Which orbitals need the T2′ condition

Example 1: CuP at 4.35 Å (triplet), in 6-31G

CuP, with its nuclei 4.35 Å apart along z. We keep 16 electrons in 26 localized ROHF/6-31G orbitals of the triplet, and freeze 28 core electrons. Filled in Hartree–Fock: 1 = dxy(Cu), 2 = dx²−y²(Cu), 3 = dyz(Cu), 4 = dxz(Cu), 5 = dz²(Cu), 6 = σ(Cu–P), 7 = s(P). Half filled: 8 = px(P), 9 = py(P). Empty: 10 = σ*(Cu–P). Outer (empty, and beyond the valence shells): 11–22 = s, px, py, pz, px′, py′, pz′, dxy, dyz, dz², dxz, dx²−y² on Cu; 23–26 = s, px, py, pz on P.

H is the Hamiltonian in these orbitals, defined by its integrals rounded to doubles, and E₀ is its lowest triplet energy, in this finite basis and not the continuum. Energies are in millihartree, measured from the Hartree–Fock energy, rounded to −1979.17908 hartree. Hartree–Fock means the solution that our iterations reach, which need not be the lowest. Bounds are proved, rounding errors included, and other numbers are only computed. The bounds are rounded outwards, and the windows between them come from the printed numbers, as do percentages. A solve can stop short of its optimum, usually by under 0.1 millihartree, so two solves of the same program can differ slightly.

A lower bound L comes from a semidefinite program that writes H − L as a sum of squares, plus terms that vanish at this electron number and spin. The P, Q and G conditions supply the squares O†O in which O is a sum of terms a_p a_q (P), of terms a†_p a†_q (Q), or of terms a†_p a_q and a constant (G). The T2′ condition supplies (C + u)†(C + u) + (C + v)(C + v)†, whose three-body parts cancel. Here C is a sum of cubic terms a†_p a_q a_r, and u and v are sums of single annihilators. We take the state with S_z = S, and use the terms of T2′ that change S_z by ½. The dual program minimizes the energy over one- and two-electron density matrices that give the vanishing terms a zero mean and no allowed square a negative one. No real state need have these relaxed density matrices. A square's mean is a quadratic form in its coefficients, so each condition says that this form's matrix has no negative eigenvalue. To write it, we normal-order the terms with respect to Hartree–Fock, and count distinct products of spin-orbital operators as orthonormal.

An upper bound comes from a trial state, for which we try two or more choices of orbitals and starting point, suggested by a rough solve with T2′, and keep the most promising. Apart from the bound, we compute the state's second-order perturbation correction, from a random sample of its terms if there are too many to sum.

A selected-CI trial state of about 500,000 determinants in natural orbitals gives E₀ ≤ −327.5, and second-order perturbation theory would lower its energy by 0.61. P, Q and G give E₀ ≥ −381.1, so the window between the bounds is 53.6 wide.

The whole T2′ matrix has rows for 26³ = 17576 index triples pqr. It gives E₀ ≥ −337.4, a window of 9.9. To see which orbitals it needs, we now allow only the triples with at least two indices in a set A, and let u and v range over all orbitals. Each round tries adding each group of orbitals to A, and also loosening the rule so that a triple needs one index fewer in A, and keeps the change that gains most per new triple. We stop once we have 94% of the whole matrix's gain or 70% of its triples, or when only one group is left. A group's change in occupation is the sum of |occupation − Hartree–Fock occupation| over its orbitals.
group | orbitals | change in occupation in the trial state | in the relaxed density matrices of P, Q and G
filled(Cu) | 1–5 | 1.067 | 1.020
σ(Cu–P) | 6, 10 | 2.337 | 2.221
s(P) | 7 | 0.020 | 0.029
half-filled(P) | 8, 9 | 0.006 | 0.001
outer s(Cu) | 11 | 0.033 | 0.038
outer p(Cu) | 12–17 | 0.143 | 0.170
outer d(Cu) | 18–22 | 0.057 | 0.068
outer s(P) | 23 | 0.009 | 0.012
outer p(P) | 24–26 | 0.027 | 0.034

Before trying a change, we find the lowest and the fifth-lowest eigenvalue of the enlarged T2′ matrix at the present relaxed density matrices, in thousandths. A negative eigenvalue is a violation, and any above −0.05 is shown as 0.

We start with σ(Cu–P), where the trial state changes the occupations most. That allows 2³ + 3·2²·24 = 296 triples and gives E₀ ≥ −381.1, a window of 53.6.

Round 1, with A = {6, 10}.
change | new triples | lowest eigenvalue | fifth
filled(Cu) | 2840 | −13.9 | −9.8
s(P) | 352 | −5.1 | −4.1
half-filled(P) | 824 | −10.7 | −7.0
outer s(Cu) | 352 | −2.5 | −0.9
outer p(Cu) | 3672 | −11.5 | −11.1
outer d(Cu) | 2840 | −3.8 | −2.3
outer s(P) | 352 | −2.4 | −0.5
outer p(P) | 1404 | −5.0 | −2.1
looser rule | 3456 | −18.3 | −9.9
Gains (here and below, from the unrounded bounds), largest first: filled(Cu) 27.6, looser rule 4.5, outer p(Cu) 3.2, outer d(Cu) 2.9, s(P) 0.94, outer p(P) 0.70, half-filled(P) 0.47, outer s(Cu) 0.03, outer s(P) 0.02.
We add filled(Cu), which allows 7³ + 3·7²·19 = 3136 triples and gives E₀ ≥ −353.5, a window of 26.0.

Round 2, with A = {1–6, 10}.
change | new triples | lowest eigenvalue | fifth
s(P) | 832 | −5.4 | −4.7
half-filled(P) | 1724 | −10.0 | −6.5
outer s(Cu) | 832 | −1.9 | −1.2
outer p(Cu) | 5652 | −7.3 | −5.8
outer d(Cu) | 4640 | −3.4 | −2.7
outer s(P) | 832 | −2.1 | −0.9
outer p(P) | 2664 | −5.8 | −3.7
looser rule | 7581 | −14.6 | −7.6
Gains, largest first: looser rule 8.8, outer p(Cu) 5.0, outer d(Cu) 4.9, s(P) 1.3, outer p(P) 1.1, half-filled(P) 0.91, outer s(Cu) 0.58, outer s(P) 0.24.
We add s(P), which allows 8³ + 3·8²·18 = 3968 triples and gives E₀ ≥ −352.2, a window of 24.7.

Round 3, with A = {1–7, 10}.
change | new triples | lowest eigenvalue | fifth
half-filled(P) | 1832 | −10.1 | −6.4
outer s(Cu) | 892 | −1.2 | −1.0
outer p(Cu) | 5832 | −6.9 | −5.1
outer d(Cu) | 4820 | −3.3 | −2.8
outer s(P) | 892 | −3.2 | −2.4
outer p(P) | 2808 | −6.2 | −4.2
looser rule | 7776 | −12.3 | −7.3
Gains, largest first: looser rule 11.3, outer p(Cu) 5.4, outer d(Cu) 5.0, half-filled(P) 4.7, outer p(P) 3.6, outer s(P) 1.6, outer s(Cu) 0.64.
We add half-filled(P), which allows 10³ + 3·10²·16 = 5800 triples and gives E₀ ≥ −347.5, a window of 20.0.

Round 4, with A = {1–10}.
change | new triples | lowest eigenvalue | fifth
outer s(Cu) | 976 | −1.2 | −1.0
outer p(Cu) | 5976 | −5.0 | −3.8
outer d(Cu) | 5000 | −3.2 | −2.7
outer s(P) | 976 | −3.8 | −1.9
outer p(P) | 2988 | −4.2 | −1.8
looser rule | 7680 | −6.2 | −4.1
Gains, largest first: looser rule 8.6, outer p(Cu) 5.6, outer d(Cu) 4.9, outer p(P) 2.2, outer s(P) 1.9, outer s(Cu) 0.67.
We add outer s(P), which allows 11³ + 3·11²·15 = 6776 triples and gives E₀ ≥ −345.6, a window of 18.1.

Round 5, with A = {1–10, 23}.
change | new triples | lowest eigenvalue | fifth
outer s(Cu) | 1000 | −1.1 | −0.9
outer p(Cu) | 5940 | −4.5 | −3.5
outer d(Cu) | 5000 | −3.1 | −2.6
outer p(P) | 3024 | −1.3 | −0.9
looser rule | 7425 | −4.4 | −3.4
Gains, largest first: looser rule 6.8, outer p(Cu) 5.3, outer d(Cu) 4.9, outer p(P) 1.2, outer s(Cu) 0.64.
We add outer d(Cu), which allows 16³ + 3·16²·10 = 11776 triples and gives E₀ ≥ −340.7, a window of 13.2.

Round 6, with A = {1–10, 18–23}.
change | new triples | lowest eigenvalue | fifth
outer s(Cu) | 940 | −1.2 | −1.1
outer p(Cu) | 4680 | −2.6 | −1.6
outer p(P) | 2664 | −1.3 | −0.9
looser rule | 4800 | −2.9 | −1.5
Gains, largest first: looser rule 2.8, outer p(Cu) 2.6, outer p(P) 1.0, outer s(Cu) 0.61.
We add outer s(Cu), which allows 17³ + 3·17²·9 = 12716 triples and gives E₀ ≥ −340.1, a window of 12.6.

So 72% of the triples gain 41.0 of the possible 43.7, or 94%.

Example 2: SCl at 2.70 Å (doublet), in 6-31G

The definitions and methods carry over from above, with every symbol now referring to this example.

SCl, with its nuclei 2.70 Å apart along z. We keep 13 electrons in 16 localized ROHF/6-31G orbitals of the doublet, and freeze 20 core electrons. Filled in Hartree–Fock: 1 = s(S), 2 = px(S), 3 = σ(S–Cl), 4 = s(Cl), 5 = py(Cl), 6 = px(Cl). Half filled: 7 = py(S). Empty: 8 = σ*(S–Cl). Outer (empty, and beyond the valence shells): 9–12 = s, px, py, pz on S; 13–16 = s, px, py, pz on Cl.

H is the Hamiltonian in these orbitals, defined by its integrals rounded to doubles, and E₀ is its lowest doublet energy, in this finite basis and not the continuum. Energies are in millihartree, measured from the Hartree–Fock energy, rounded to −856.87059 hartree.

A selected-CI trial state of about 500,000 determinants in localized orbitals gives E₀ ≤ −124.5, and second-order perturbation theory would lower its energy by less than 0.01. P, Q and G give E₀ ≥ −155.6, so the window between the bounds is 31.1 wide.

The whole T2′ matrix has rows for 16³ = 4096 index triples pqr. It gives E₀ ≥ −126.3, a window of 1.8. To see which orbitals it needs, we now allow only the triples with all three indices in a set A, and let u and v range over all orbitals.
group | orbitals | change in occupation in the trial state | in the relaxed density matrices of P, Q and G
s(S) | 1 | 0.019 | 0.024
px(S) | 2 | 0.018 | 0.519
σ(S–Cl) | 3, 8 | 0.494 | 0.577
s(Cl) | 4 | 0.015 | 0.018
py(Cl) | 5 | 0.025 | 0.047
px(Cl) | 6 | 0.013 | 0.062
py(S) | 7 | 0.009 | 0.459
outer s(S) | 9 | 0.008 | 0.015
outer p(S) | 10–12 | 0.024 | 0.037
outer s(Cl) | 13 | 0.008 | 0.014
outer p(Cl) | 14–16 | 0.028 | 0.040

We start with σ(S–Cl) and outer p(Cl), where the trial state changes the occupations most. That allows 5³ = 125 triples and gives E₀ ≥ −155.6, a window of 31.1.

Round 1, with A = {3, 8, 14–16}.
change | new triples | lowest eigenvalue | fifth
s(S) | 91 | −1.7 | −0.6
px(S) | 91 | −4.1 | −0.6
s(Cl) | 91 | −1.3 | −1.0
py(Cl) | 91 | −0.9 | −0.5
px(Cl) | 91 | −0.7 | −0.4
py(S) | 91 | −4.5 | −0.7
outer s(S) | 91 | −0.2 | 0
outer p(S) | 387 | −0.6 | 0
outer s(Cl) | 91 | −1.2 | −0.6
looser rule | 825 | −5.2 | −4.7
Gains (here and below, from the unrounded bounds), largest first: looser rule 3.0, s(Cl) 0.12, s(S) 0.09, outer s(Cl) 0.06, py(Cl) 0.03, px(Cl) 0.02, py(S) 0.02, px(S) 0.01, outer s(S) 0.01, outer p(S) 0.01.
We loosen the rule to at least two indices in A, which allows 5³ + 3·5²·11 = 950 triples and gives E₀ ≥ −152.6, a window of 28.1.

Round 2, with A = {3, 8, 14–16}.
change | new triples | lowest eigenvalue | fifth
s(S) | 346 | −3.9 | −3.2
px(S) | 346 | −17.3 | −3.4
s(Cl) | 346 | −2.9 | −2.6
py(Cl) | 346 | −3.5 | −2.6
px(Cl) | 346 | −3.4 | −2.0
py(S) | 346 | −17.2 | −3.5
outer s(S) | 346 | −3.5 | −1.6
outer p(S) | 1098 | −6.8 | −3.7
outer s(Cl) | 346 | −3.2 | −1.9
looser rule | 1815 | −39.5 | −21.2
Gains, largest first: looser rule 14.0, outer p(S) 3.9, outer s(Cl) 3.3, s(Cl) 3.3, py(Cl) 2.3, px(Cl) 2.3, s(S) 2.2, px(S) 1.1, py(S) 1.0, outer s(S) 1.0.
We add outer s(Cl), which allows 6³ + 3·6²·10 = 1296 triples and gives E₀ ≥ −149.3, a window of 24.8.

Round 3, with A = {3, 8, 13–16}.
change | new triples | lowest eigenvalue | fifth
s(S) | 370 | −3.6 | −3.4
px(S) | 370 | −16.6 | −3.1
s(Cl) | 370 | −2.4 | −2.1
py(Cl) | 370 | −2.9 | −2.0
px(Cl) | 370 | −2.9 | −1.9
py(S) | 370 | −16.3 | −3.2
outer s(S) | 370 | −3.4 | −1.7
outer p(S) | 1134 | −6.8 | −3.7
looser rule | 1800 | −38.1 | −19.5
Gains, largest first: looser rule 12.6, outer p(S) 4.6, s(S) 2.4, s(Cl) 1.9, py(Cl) 1.8, px(Cl) 1.8, px(S) 1.3, py(S) 1.3, outer s(S) 1.3.
We loosen the rule to at least one index in A, which allows 16³ − 10³ = 3096 triples and gives E₀ ≥ −136.7, a window of 12.2.

So 76% of the triples gain 18.9 of the possible 29.3, or 65%.

Example 3: HBe···Cl···H with Cl 3.18 Å from Be and 1.43 Å from H4 (doublet), in 6-31G

The definitions and methods carry over from above, with every symbol now referring to this example.

The reacting complex HBe···Cl···H, with Cl 3.18 Å from Be and 1.43 Å from H4, in a straight line. Its nuclei are fixed at these points, in Å:
Cl 0 0 0.685
Be 0 0 −2.495
H3 0 0 −3.775
H4 0 0 2.115
We keep 11 electrons in 20 localized ROHF/6-31G orbitals of the doublet, and freeze 12 core electrons. Filled in Hartree–Fock: 1 = s(Cl), 2 = px(Cl), 3 = py(Cl), 4 = σ(Cl–H4), 5 = σ(Be–H3). Half filled: 6 = sp(Be). Empty: 7 = σ*(Cl–H4), 8 = px(Be), 9 = py(Be), 10 = σ*(Be–H3). Outer (empty, and beyond the valence shells): 11–14 = s, px, py, pz on Cl; 15–18 = s, px, py, pz on Be; 19 = s on H3; 20 = s on H4.

H is the Hamiltonian in these orbitals, defined by its integrals rounded to doubles, and E₀ is its lowest doublet energy, in this finite basis and not the continuum. Energies are in millihartree, measured from the Hartree–Fock energy, rounded to −475.16385 hartree.

A selected-CI trial state of about 1 million determinants in localized orbitals gives E₀ ≤ −89.58, and second-order perturbation theory would lower its energy by less than 0.01. P, Q and G give E₀ ≥ −101.24, so the window between the bounds is 11.66 wide.

The whole T2′ matrix has rows for 20³ = 8000 index triples pqr. It gives E₀ ≥ −89.80, a window of 0.22. To see which orbitals it needs, we now allow only the triples with at least one index in a set A, and let u and v range over all orbitals. Each round tries adding each group of orbitals to A, and keeps the change that gains most per new triple. Where two tries are the same up to symmetry, we may solve just one.
group | orbitals | change in occupation in the trial state | in the relaxed density matrices of P, Q and G
s(Cl) | 1 | 0.013 | 0.016
px(Cl) | 2 | 0.012 | 0.021
py(Cl) | 3 | 0.012 | 0.021
σ(Cl–H4) | 4, 7 | 0.090 | 0.098
σ(Be–H3) | 5, 10 | 0.060 | 0.063
sp(Be) | 6 | 0.010 | 0.015
px(Be) | 8 | 0.014 | 0.017
py(Be) | 9 | 0.014 | 0.017
outer s(Cl) | 11 | 0.007 | 0.010
outer p(Cl) | 12–14 | 0.025 | 0.031
outer s(Be) | 15 | 0.002 | 0.003
outer p(Be) | 16–18 | 0.003 | 0.004
outer(H) | 19, 20 | 0.004 | 0.005

We also find the excess pair energy: how much lower the relaxed density matrices put the mean of H's double excitations ij → ab, from occupied to empty orbitals, than the trial state does. It counts the excitations whose four indices would contain an allowed triple for the first time. We leave it out where it is negligible for every change, and altogether if the relaxed one-electron density matrix, with either none or all of the triples, is far from the trial state's.

Round 1, with A empty.
change | new triples | lowest eigenvalue | fifth | excess pair energy
s(Cl) | 1141 | −4.9 | −2.6 | 5.3
px(Cl) | 1141 | −2.0 | −1.5 | 3.0
py(Cl) | 1141 | −2.0 | −1.5 | 3.0
σ(Cl–H4) | 2168 | −8.0 | −5.5 | 5.4
σ(Be–H3) | 2168 | −12.0 | −6.5 | 1.6
sp(Be) | 1141 | −3.1 | −1.6 | 1.5
px(Be) | 1141 | −5.7 | −3.8 | 0.6
py(Be) | 1141 | −5.7 | −3.8 | 0.6
outer s(Cl) | 1141 | −2.6 | −1.8 | 3.3
outer p(Cl) | 3087 | −4.1 | −2.3 | 7.4
outer s(Be) | 1141 | −0.4 | −0.2 | 0.2
outer p(Be) | 3087 | −0.6 | −0.2 | 0.3
outer(H) | 2168 | −1.0 | −0.7 | 0.5
Gains (here and below, from the unrounded bounds), largest first: σ(Cl–H4) 4.7, outer p(Cl) 3.9, s(Cl) 2.0, σ(Be–H3) 1.4, outer s(Cl) 0.94, px(Cl) 0.89, py(Cl) 0.89, outer(H) 0.65, px(Be) 0.59, py(Be) 0.59, sp(Be) 0.42, outer p(Be) 0.19, outer s(Be) 0.10.
We add σ(Cl–H4), which allows 20³ − 18³ = 2168 triples and gives E₀ ≥ −96.50, a window of 6.92.

Round 2, with A = {4, 7}.
change | new triples | lowest eigenvalue | fifth | excess pair energy
s(Cl) | 919 | −2.4 | −1.5 | 2.1
px(Cl) | 919 | −1.7 | −1.2 | 1.4
py(Cl) | 919 | −1.7 | −1.2 | 1.4
σ(Be–H3) | 1736 | −10.2 | −6.6 | 1.1
sp(Be) | 919 | −5.2 | −1.9 | 0.6
px(Be) | 919 | −5.3 | −3.6 | 0.5
py(Be) | 919 | −5.3 | −3.6 | 0.5
outer s(Cl) | 919 | −2.1 | −1.2 | 1.8
outer p(Cl) | 2457 | −3.1 | −1.7 | 2.9
outer s(Be) | 919 | −0.4 | −0.3 | 0.2
outer p(Be) | 2457 | −0.6 | −0.3 | 0.2
outer(H) | 1736 | −0.9 | −0.3 | 0.0
Gains, largest first: outer p(Cl) 3.9, s(Cl) 2.3, outer s(Cl) 1.9, σ(Be–H3) 1.8, px(Cl) 1.5, py(Cl) 1.5, sp(Be) 1.3, outer(H) 0.75, px(Be) 0.74, py(Be) 0.74, outer p(Be) 0.46, outer s(Be) 0.23.
We add s(Cl), which allows 20³ − 17³ = 3087 triples and gives E₀ ≥ −94.17, a window of 4.59.

Round 3, with A = {1, 4, 7}.
change | new triples | lowest eigenvalue | fifth | excess pair energy
px(Cl) | 817 | −1.0 | −0.9 | 0.9
py(Cl) | 817 | −1.0 | −0.9 | 0.9
σ(Be–H3) | 1538 | −8.8 | −6.0 | 1.0
sp(Be) | 817 | −5.0 | −1.7 | 0.6
px(Be) | 817 | −4.6 | −3.1 | 0.5
py(Be) | 817 | −4.6 | −3.1 | 0.5
outer s(Cl) | 817 | −1.8 | −0.9 | 0.8
outer p(Cl) | 2169 | −1.5 | −1.5 | 0.8
outer s(Be) | 817 | −0.3 | −0.2 | 0.1
outer p(Be) | 2169 | −0.5 | −0.2 | 0.2
outer(H) | 1538 | −0.8 | −0.2 | 0.0
Gains, largest first: outer p(Cl) 2.5, σ(Be–H3) 1.6, outer s(Cl) 1.5, px(Cl) 1.3, py(Cl) 1.3, sp(Be) 1.1, px(Be) 0.73, py(Be) 0.73, outer(H) 0.48, outer p(Be) 0.38, outer s(Be) 0.20.
We add outer s(Cl), which allows 20³ − 16³ = 3904 triples and gives E₀ ≥ −92.72, a window of 3.14.

Round 4, with A = {1, 4, 7, 11}.
change | new triples | lowest eigenvalue | fifth | excess pair energy
px(Cl) | 721 | −0.7 | −0.5 | 0.4
py(Cl) | 721 | −0.7 | −0.5 | 0.4
σ(Be–H3) | 1352 | −8.0 | −5.8 | 0.9
sp(Be) | 721 | −5.0 | −1.4 | 0.3
px(Be) | 721 | −4.5 | −3.1 | 0.3
py(Be) | 721 | −4.5 | −3.1 | 0.3
outer p(Cl) | 1899 | −0.9 | −0.7 | 0.6
outer s(Be) | 721 | −0.3 | −0.2 | 0.1
outer p(Be) | 1899 | −0.5 | −0.2 | 0.2
outer(H) | 1352 | −0.7 | −0.2 | 0.0
Gains, largest first: σ(Be–H3) 1.5, outer p(Cl) 1.4, sp(Be) 1.0, px(Cl) 0.71, py(Cl) 0.71, px(Be) 0.69, py(Be) 0.69, outer(H) 0.38, outer p(Be) 0.33, outer s(Be) 0.20.
We add sp(Be), which allows 20³ − 15³ = 4625 triples and gives E₀ ≥ −91.68, a window of 2.10.

Round 5, with A = {1, 4, 6, 7, 11}.
change | new triples | lowest eigenvalue | fifth | excess pair energy
px(Cl) | 631 | −0.6 | −0.3 | 0.3
py(Cl) | 631 | −0.6 | −0.3 | 0.3
σ(Be–H3) | 1178 | −4.2 | −2.5 | 0.6
px(Be) | 631 | −2.0 | −1.1 | 0.2
py(Be) | 631 | −2.0 | −1.1 | 0.2
outer p(Cl) | 1647 | −0.8 | −0.4 | 0.4
outer s(Be) | 631 | −0.3 | −0.2 | 0.1
outer p(Be) | 1647 | −0.4 | −0.3 | 0.1
outer(H) | 1178 | −0.4 | −0.3 | 0.1
Gains, largest first: σ(Be–H3) 1.1, outer p(Cl) 1.1, px(Cl) 0.48, py(Cl) 0.48, px(Be) 0.42, py(Be) 0.42, outer p(Be) 0.39, outer(H) 0.38, outer s(Be) 0.28.
We add σ(Be–H3), which allows 20³ − 13³ = 5803 triples and gives E₀ ≥ −90.62, a window of 1.04.

So 73% of the triples gain 10.62 of the possible 11.44, or 93%.

Example 4: the radical cation of cis-diazene with its N2–N3 bond stretched to 1.65 Å, in 6-31G

The definitions and methods carry over from above, with every symbol now referring to this example.

H₂N₂⁺, the radical cation of cis-diazene (SMILES [H]/N=N\[H], with its heavy atoms numbered from the left), with its N2–N3 bond stretched from 1.14 to 1.65 Å. Its nuclei are fixed at these points, in Å:
H1 0 −1.62 −0.585
N2 0 −0.825 0.084
N3 0 0.825 0.084
H4 0 1.62 −0.585
We keep 11 electrons in 20 localized ROHF/6-31G orbitals of the doublet, and freeze 4 core electrons. Filled in Hartree–Fock: 1 = σ(H1–N2), 2 = σ(N2–N3), 3 = π(N2–N3), 4 = πx(N2–N3), 5 = σ(N3–H4). Half filled: 6 = π*(N2–N3). Empty: 7 = σ*(H1–N2), 8 = πx*(N2–N3), 9 = σ*(N2–N3), 10 = σ*(N3–H4). Outer (empty, and beyond the valence shells): 11 = s on H1; 12–15 = s, px, py, pz on N2; 16–19 = s, px, py, pz on N3; 20 = s on H4.

H is the Hamiltonian in these orbitals, defined by its integrals rounded to doubles, and E₀ is its lowest doublet energy, in this finite basis and not the continuum. Energies are in millihartree, measured from the Hartree–Fock energy, rounded to −109.32678 hartree.

A selected-CI trial state of about 1 million determinants in natural orbitals gives E₀ ≤ −374.5, and second-order perturbation theory would lower its energy by 0.34. P, Q and G give E₀ ≥ −454.5, so the window between the bounds is 80.0 wide.

The whole T2′ matrix has rows for 20³ = 8000 index triples pqr. It gives E₀ ≥ −382.2, a window of 7.7. To see which orbitals it needs, we now allow only the triples with at least two indices in a set A, and let u and v range over all orbitals. Each round tries adding each group of orbitals to A, and also loosening the rule so that a triple needs one index fewer in A, and keeps the change that gains most per new triple. Where two tries are the same up to symmetry, we may solve just one.
group | orbitals | change in occupation in the trial state | in the relaxed density matrices of P, Q and G
σ(H1–N2) | 1, 7 | 0.058 | 0.091
σ(N2–N3) | 2, 9 | 0.216 | 0.249
π(N2–N3) | 3, 6 | 0.280 | 0.407
πx(N2–N3) | 4, 8 | 0.705 | 0.821
σ(N3–H4) | 5, 10 | 0.058 | 0.091
outer(H1) | 11 | 0.002 | 0.003
outer s(N2) | 12 | 0.005 | 0.008
outer p(N2) | 13–15 | 0.020 | 0.028
outer s(N3) | 16 | 0.005 | 0.008
outer p(N3) | 17–19 | 0.020 | 0.028
outer(H4) | 20 | 0.002 | 0.003

We also find the excess pair energy: how much lower the relaxed density matrices put the mean of H's double excitations ij → ab, from occupied to empty orbitals, than the trial state does. It counts the excitations whose four indices would contain an allowed triple for the first time. We leave it out where it is negligible for every change, and altogether if the relaxed one-electron density matrix, with either none or all of the triples, is far from the trial state's.

Round 1, with A empty.
change | new triples | lowest eigenvalue | fifth | excess pair energy
σ(H1–N2) | 224 | −6.3 | −4.5 | 13.6
σ(N2–N3) | 224 | −2.2 | −1.0 | 17.6
π(N2–N3) | 224 | −10.0 | 0 | 4.7
πx(N2–N3) | 224 | −29.6 | −18.8 | 11.2
σ(N3–H4) | 224 | −6.3 | −4.5 | 13.6
outer(H1) | 58 | 0 | 0 | 0.3
outer s(N2) | 58 | 0 | 0 | 0.5
outer p(N2) | 486 | 0 | 0 | 2.7
outer s(N3) | 58 | 0 | 0 | 0.5
outer p(N3) | 486 | 0 | 0 | 2.7
outer(H4) | 58 | 0 | 0 | 0.3
Gains (here and below, from the unrounded bounds), largest first: πx(N2–N3) 1.0, σ(H1–N2) 0.87, σ(N3–H4) 0.87, σ(N2–N3) 0.02, π(N2–N3) 0.02, outer(H1) 0.00, outer s(N2) 0.00, outer p(N2) 0.00, outer s(N3) 0.00, outer p(N3) 0.00, outer(H4) 0.00.
We add πx(N2–N3), which allows 2³ + 3·2²·18 = 224 triples and gives E₀ ≥ −453.5, a window of 79.0.

Round 2, with A = {4, 8}.
change | new triples | lowest eigenvalue | fifth | excess pair energy
σ(H1–N2) | 608 | −12.2 | −10.2 | 12.0
σ(N2–N3) | 608 | −13.7 | −11.7 | 15.3
π(N2–N3) | 608 | −20.9 | −14.4 | 6.0
σ(N3–H4) | 608 | −12.2 | −10.2 | 12.0
outer(H1) | 262 | −0.8 | −0.2 | 0.3
outer s(N2) | 262 | −1.5 | −0.8 | 1.4
outer p(N2) | 1026 | −5.9 | −3.5 | 5.7
outer s(N3) | 262 | −1.5 | −0.7 | 1.4
outer p(N3) | 1026 | −5.9 | −3.5 | 5.8
outer(H4) | 262 | −0.8 | −0.2 | 0.3
looser rule | 1944 | −37.9 | −25.1 | 8.1
Gains, largest first: looser rule 19.9, σ(H1–N2) 5.0, σ(N3–H4) 5.0, σ(N2–N3) 4.2, π(N2–N3) 2.6, outer p(N2) 1.6, outer p(N3) 1.6, outer s(N2) 0.09, outer s(N3) 0.09, outer(H1) 0.02, outer(H4) 0.02.
We loosen the rule to at least one index in A, which allows 20³ − 18³ = 2168 triples and gives E₀ ≥ −433.5, a window of 59.0.

Round 3, with A = {4, 8}.
change | new triples | lowest eigenvalue | fifth | excess pair energy
σ(H1–N2) | 1736 | −15.8 | −9.7 | 11.8
σ(N2–N3) | 1736 | −22.8 | −14.5 | 20.8
π(N2–N3) | 1736 | −20.2 | −15.0 | 18.2
σ(N3–H4) | 1736 | −15.8 | −9.6 | 11.8
outer(H1) | 919 | −1.0 | −0.8 | 0.8
outer s(N2) | 919 | −1.7 | −1.1 | 2.4
outer p(N2) | 2457 | −3.9 | −3.2 | 6.6
outer s(N3) | 919 | −1.7 | −1.1 | 2.4
outer p(N3) | 2457 | −3.9 | −3.2 | 6.6
outer(H4) | 919 | −1.0 | −0.8 | 0.8
Gains, largest first: σ(N2–N3) 20.6, π(N2–N3) 17.4, σ(H1–N2) 13.5, σ(N3–H4) 13.5, outer p(N2) 6.2, outer p(N3) 6.2, outer s(N2) 1.5, outer s(N3) 1.5, outer(H1) 0.84, outer(H4) 0.84.
We add σ(N2–N3), which allows 20³ − 16³ = 3904 triples and gives E₀ ≥ −412.9, a window of 38.4.

Round 4, with A = {2, 4, 8, 9}.
change | new triples | lowest eigenvalue | fifth | excess pair energy
σ(H1–N2) | 1352 | −11.5 | −6.1 | 6.7
π(N2–N3) | 1352 | −11.3 | −9.1 | 8.5
σ(N3–H4) | 1352 | −11.5 | −6.1 | 6.7
outer(H1) | 721 | −1.1 | −0.7 | 0.4
outer s(N2) | 721 | −1.6 | −1.2 | 1.5
outer p(N2) | 1899 | −3.8 | −2.5 | 4.1
outer s(N3) | 721 | −1.6 | −1.2 | 1.5
outer p(N3) | 1899 | −3.8 | −2.5 | 4.1
outer(H4) | 721 | −1.1 | −0.7 | 0.4
Gains, largest first: π(N2–N3) 18.2, σ(H1–N2) 12.3, σ(N3–H4) 12.3, outer p(N2) 6.5, outer p(N3) 6.5, outer s(N2) 2.5, outer s(N3) 2.5, outer(H1) 1.4, outer(H4) 1.4.
We add π(N2–N3), which allows 20³ − 14³ = 5256 triples and gives E₀ ≥ −394.7, a window of 20.2.

Round 5, with A = {2–4, 6, 8, 9}.
change | new triples | lowest eigenvalue | fifth | excess pair energy
σ(H1–N2) | 1016 | −5.7 | −2.3 | 3.4
σ(N3–H4) | 1016 | −5.7 | −2.3 | 3.4
outer(H1) | 547 | −0.6 | −0.4 | 0.2
outer s(N2) | 547 | −1.0 | −0.5 | 0.3
outer p(N2) | 1413 | −1.8 | −1.5 | 1.1
outer s(N3) | 547 | −1.0 | −0.5 | 0.3
outer p(N3) | 1413 | −1.8 | −1.5 | 1.1
outer(H4) | 547 | −0.6 | −0.4 | 0.2
Gains, largest first: σ(H1–N2) 6.8, σ(N3–H4) 6.8, outer p(N2) 2.9, outer p(N3) 2.9, outer s(N2) 1.4, outer s(N3) 1.4, outer(H1) 0.86, outer(H4) 0.86.
We add σ(H1–N2), which allows 20³ − 12³ = 6272 triples and gives E₀ ≥ −387.9, a window of 13.4.

So 78% of the triples gain 66.6 of the possible 72.3, or 92%.